Hydrogen in a spherical cavity with a harmonic potential: local-energy bounds

In atomic units, H = −½∇² − 1/r + ½r² acts in the 3D continuum region r < 1.5, with ψ = 0 at r = 1.5. Bound E, the lowest level with ℓ = 1, from both sides. Levels are counted within that sector.

Bounds, including intermediate ones, are rounded outwards (lower ones down, upper ones up). Gaps and shortfalls come from the printed numbers.

The term ½r² is at least 0. Removing the wall at r = 1.5 lowers every level, to the Coulomb level n = 1 + 1 = 2, so E ≥ −1²/(2·2²) = −0.1250. A share 0.17 of the kinetic energy holds −1/r above its level n = 2, −0.125/0.17. The other 0.83 sees the empty cavity, whose lowest level exceeds 4.486, so E ≥ 0.83·4.486 − 0.125/0.17 ≥ 2.988. The tangent 1/r ≤ (11/32)/r² + 8/11 turns the empty cavity's Bessel order 3/2 into 5/4. That function's first positive zero exceeds 4.165, so E ≥ 4.165²/4.5 − 8/11 ≥ 3.127.

Put r = 1.5x and write the radial function as r f(x). On 0 < x < 1,
  Hf = [−16x f″ − 64f′ − (48 − 81x³)f]/(72x).
The boundary condition is f(1) = 0. If f > 0 inside, E lies between the extremes of the local energy e = Hf/f (Barta). For e to stay finite, f needs f′(0) = −(3/4)f(0) (the cusp) and f″(1) = −4f′(1).

For f = a₀ + a₁x + a₂x² + a₃x³ that means 3a₀ + 4a₁ = 0, a₀ + a₁ + a₂ + a₃ = 0 and 2a₁ + 5a₂ + 9a₃ = 0, so f = 16 − 12x − 15x² + 11x³ = (1 − x)(16 + 4x − 11x²). Then e = (992 + 176x + 432x² + 108x³ − 297x⁴)/(384 + 96x − 264x²), which is least near x = 0.03 and greatest at x = 1, so 2.58 ≤ E ≤ 1411/216.

Degree 4 allows:
  f = (1 − x)(8 + 2x − 13x² + 6x³) = 8 − 6x − 15x² + 19x³ − 6x⁴,
  f′ = −6 − 30x + 57x² − 24x³,
  f″ = −30 + 114x − 72x²,
  72x·Hf = 2688x − 4752x² + 2424x³ − 198x⁴ − 1215x⁵ + 1539x⁶ − 486x⁷,
  e = (896 − 688x + 120x² + 54x³ − 351x⁴ + 162x⁵)/(192 + 48x − 312x² + 144x³).
Expand both polynomials in x^j(1 − x)^(5 − j):
j | numerator | denominator | ratio
0 | 896 | 192 | 4.67
1 | 3792 | 1008 | 3.76
2 | 6328 | 1800 | 3.52
3 | 5246 | 1416 | 3.70
4 | 1845 | 504 | 3.66
5 | 193 | 72 | 2.68
The denominators are positive, so f has no other zero and e is a weighted mean of the ratios. Rows 5 and 0 prove 2.68 ≤ E ≤ 4.67.

Degree 6 does better:
  f = (1 − x)(44 + 11x − 52x² − 9x³ + 36x⁴ − 12x⁵) = 44 − 33x − 63x² + 43x³ + 45x⁴ − 48x⁵ + 12x⁶,
  f′ = −33 − 126x + 129x² + 180x³ − 240x⁴ + 72x⁵,
  f″ = −126 + 258x + 540x² − 960x³ + 360x⁴,
  72x·Hf = 11664x − 9360x² − 18660x³ + 25887x⁴ − 13167x⁵ + 2907x⁶ + 3645x⁷ − 3888x⁸ + 972x⁹,
  e = (3888 + 768x − 5452x² + 3177x³ − 1212x⁴ − 243x⁵ + 972x⁶ − 324x⁷)/(1056 + 264x − 1248x² − 216x³ + 864x⁴ − 288x⁵).
Expand both polynomials in x^j(1 − x)^(7 − j):
j | numerator | denominator | ratio
0 | 3888 | 1056 | 3.6818
1 | 27984 | 7656 | 3.6552
2 | 80804 | 22512 | 3.5894
3 | 123517 | 34464 | 3.5839
4 | 108416 | 29760 | 3.6430
5 | 53831 | 14664 | 3.6710
6 | 14122 | 3888 | 3.6322
7 | 1574 | 432 | 3.6435
Rows 3 and 0, rounded outwards, prove 3.5839 ≤ E ≤ 3.6819. Subdivision sharpens that to 3.6144 ≤ E ≤ 3.6819, with e least near x = 0.40.

The next level in the sector is Δ ≈ 8.44 higher. Polynomials fitted to flatten e about a numerical solution's energy, checked exactly, give:
degree | lower | upper | gap/Δ | seconds
5 | 3.49 | 3.78 | 0.034 | 0.01
7 | 3.623 | 3.634 | 0.0013 | 0.01
9 | 3.62832 | 3.62857 | 3.0e-5 | 0.02
11 | 3.6284462 | 3.6284502 | 4.7e-7 | 0.02

At E ≈ 3.628 the eigenfunction's series begins 1 − 0.75x − 1.41x² + 0.915x³ + 0.904x⁴ − 0.536x⁵, and f/44 begins 1 − 0.75x − 1.43x² + 0.977x³ + 1.02x⁴ − 1.09x⁵. The printed f of degree 6 has ⟨r⟩ ≈ 0.8534, against 0.8529 for the eigenfunction (both uncertified). Its bounds are 0.0080 Δ apart, while its mean energy is only 1.3e-6 Δ above E (from unrounded values). The comparison bounds fall short of the best upper bound by 0.44 Δ (free atom), 0.076 Δ (shared kinetic energy) and 0.059 Δ (inverse-square tangent).

Local-energy bounds on the lowest level at four values of ℓ:
ℓ | lower | upper
0 | 0.6970 | 0.6971
1 | 3.6284 | 3.6285
2 | 6.7647 | 6.7648
3 | 10.3759 | 10.3760
So E lies above the lowest level of ℓ = 0, and below every level of ℓ = 2 and 3.